Seven quantum particles joined as a network of 11 bonds: bounds from springs

Seven distinguishable particles of mass 1, except that number 6 has mass 2, move in the three-dimensional continuum at zero total momentum. They are bonded along 12, 15, 23, 24, 25, 26, 27, 34, 45, 46, 56, and H = Σpᵢ²/2mᵢ + Σ_bonds v(r), with ħ = 1. Bound the ground-state energy E for v = ln r and v = r⁴.

Bounds are rounded outwards (lower ones down, upper ones up), and the constants in their formulas in the safe direction. Percentages come from the printed numbers.

If the kinetic energy is at least Σap², with each p conjugate to its bond, then E is at least the sum of the lowest levels e(a) of ap² + v. The naive split divides each particle's 1/2m equally among its bonds. Any springs kr²/2 on the bonds give a split that wastes nothing: if their ground state has ⟨r²⟩ = (3/2)D on a bond, then a = kD²/2 and p = Σₗ⟨rₗ·r⟩pₗ/⟨r²⟩ (optimized Hall–Post). In the tables D, a and e are rounded down in turn, and sums count each bond of a row. For k = 1 the normal modes' z = ω² solve (z² − 7z + 9)(2z⁴ − 27z³ + 115z² − 179z + 88) = 0, and are 0.958, 1.69, 1.70, 3.90, 5.30, 6.94, so Σω = ΣD ≈ 10.5.
bonds | naive a | D | a
12, 23 | 1/4 + 1/12 = 1/3 | 1.03039 | 0.53085
15, 34 | 1/4 + 1/8 = 3/8 | 1.06304 | 0.56502
24, 25 | 1/12 + 1/8 = 5/24 | 0.85182 | 0.36279
26 | 1/12 + 1/12 = 1/6 | 0.77006 | 0.29649
27 | 1/12 + 1/2 = 7/12 | 1.27151 | 0.80836
45 | 1/8 + 1/8 = 1/4 | 0.92450 | 0.42735
46, 56 | 1/8 + 1/12 = 5/24 | 0.82014 | 0.33631

For v = ln r, scaling gives e(a) ≥ 1.04433 + (ln a)/2. The best springs obey k ∝ 1/D, solved by iteration (0.07 s) and rounded.
bond | naive e | e at k = 1 | tuned k | D | a | e
12 (×2) | 0.4950 | 0.7276 | 0.65 | 1.2562 | 0.5128 | 0.7103
15 (×2) | 0.5539 | 0.7588 | 0.63 | 1.2944 | 0.5277 | 0.7247
24 (×2) | 0.2600 | 0.5373 | 0.86 | 0.9463 | 0.3850 | 0.5670
26 | 0.1484 | 0.4364 | 1 | 0.8137 | 0.3310 | 0.4915
27 | 0.7748 | 0.9379 | 0.43 | 1.8878 | 0.7662 | 0.9111
45 | 0.3511 | 0.6192 | 0.8 | 1.0202 | 0.4163 | 0.6061
46 (×2) | 0.2600 | 0.4994 | 0.94 | 0.8670 | 0.3532 | 0.5239
Summing over bonds gives E ≥ 4.4121 (naive), 7.0397 (k = 1) and 7.0605 (tuned k). Parabolas α + 0.669 kr²/2 that touch v lie above it, so envelope theory gives Σα + (3/2)Σω ≤ −1.6500 + 13.4455 × √0.669, and E ≤ 9.3474. A Gaussian with variances sD has ⟨H⟩ ≤ 3.3614/s + 5.5 ln s + 4.5262, so E ≤ 7.3181 at s = 0.611. Write it as exp(−ρ²/4s). Any function of this hyperradius ρ sees at most −0.74698∇² + 11 ln ρ − 11.059 in 18 dimensions, the operator that reproduces those terms, so E ≤ 7.2681.
Thus 7.0605 ≤ E ≤ 7.2681. Relative to ⟨T⟩ = 5.5, the three splits fall short by 52%, 4.2% and 3.8%, and the envelope misses by 38%. Tuning the springs closes 9% of the gap left at k = 1.

For v = r⁴, scaling gives e(a) ≥ 3.79967 a^(2/3). The best springs obey k ∝ D, solved by iteration (0.06 s) and rounded.
bond | naive e | e at k = 1 | tuned k | D | a | e
12 (×2) | 1.826 | 2.4911 | 0.87 | 1.11368 | 0.53952 | 2.5181
15 (×2) | 1.975 | 2.5968 | 0.89 | 1.14635 | 0.58478 | 2.6570
24 (×2) | 1.335 | 1.9327 | 0.75 | 0.95989 | 0.34552 | 1.8709
26 | 1.150 | 1.6894 | 0.7 | 0.89142 | 0.27812 | 1.6189
27 | 2.652 | 3.2972 | 1 | 1.28439 | 0.82482 | 3.3418
45 | 1.507 | 2.1557 | 0.81 | 1.03905 | 0.43724 | 2.1888
46 (×2) | 1.335 | 1.8375 | 0.74 | 0.94425 | 0.32989 | 1.8140
Summing over bonds gives E ≥ 18.251 (naive), 24.8585 (k = 1) and 24.8695 (tuned k). Parabolas α + 3.9 kr²/2 that touch v lie below it, so envelope theory gives Σα + (3/2)Σω ≥ −7.096 + 14.348 × √3.9, and E ≥ 21.239. A Gaussian with variances sD has ⟨H⟩ ≤ 3.5872/s + 183.89 s², so E ≤ 25.185 at s = 0.214. Functions of its hyperradius see at most −0.79716∇² + 0.51081 ρ⁴ in 18 dimensions, so E ≤ 25.102.
Thus 24.8695 ≤ E ≤ 25.102. Relative to the best upper bound, the three splits fall short by 27%, 0.97% and 0.93%, and the envelope misses by 15%. Tuning the springs closes 5% of the gap left at k = 1.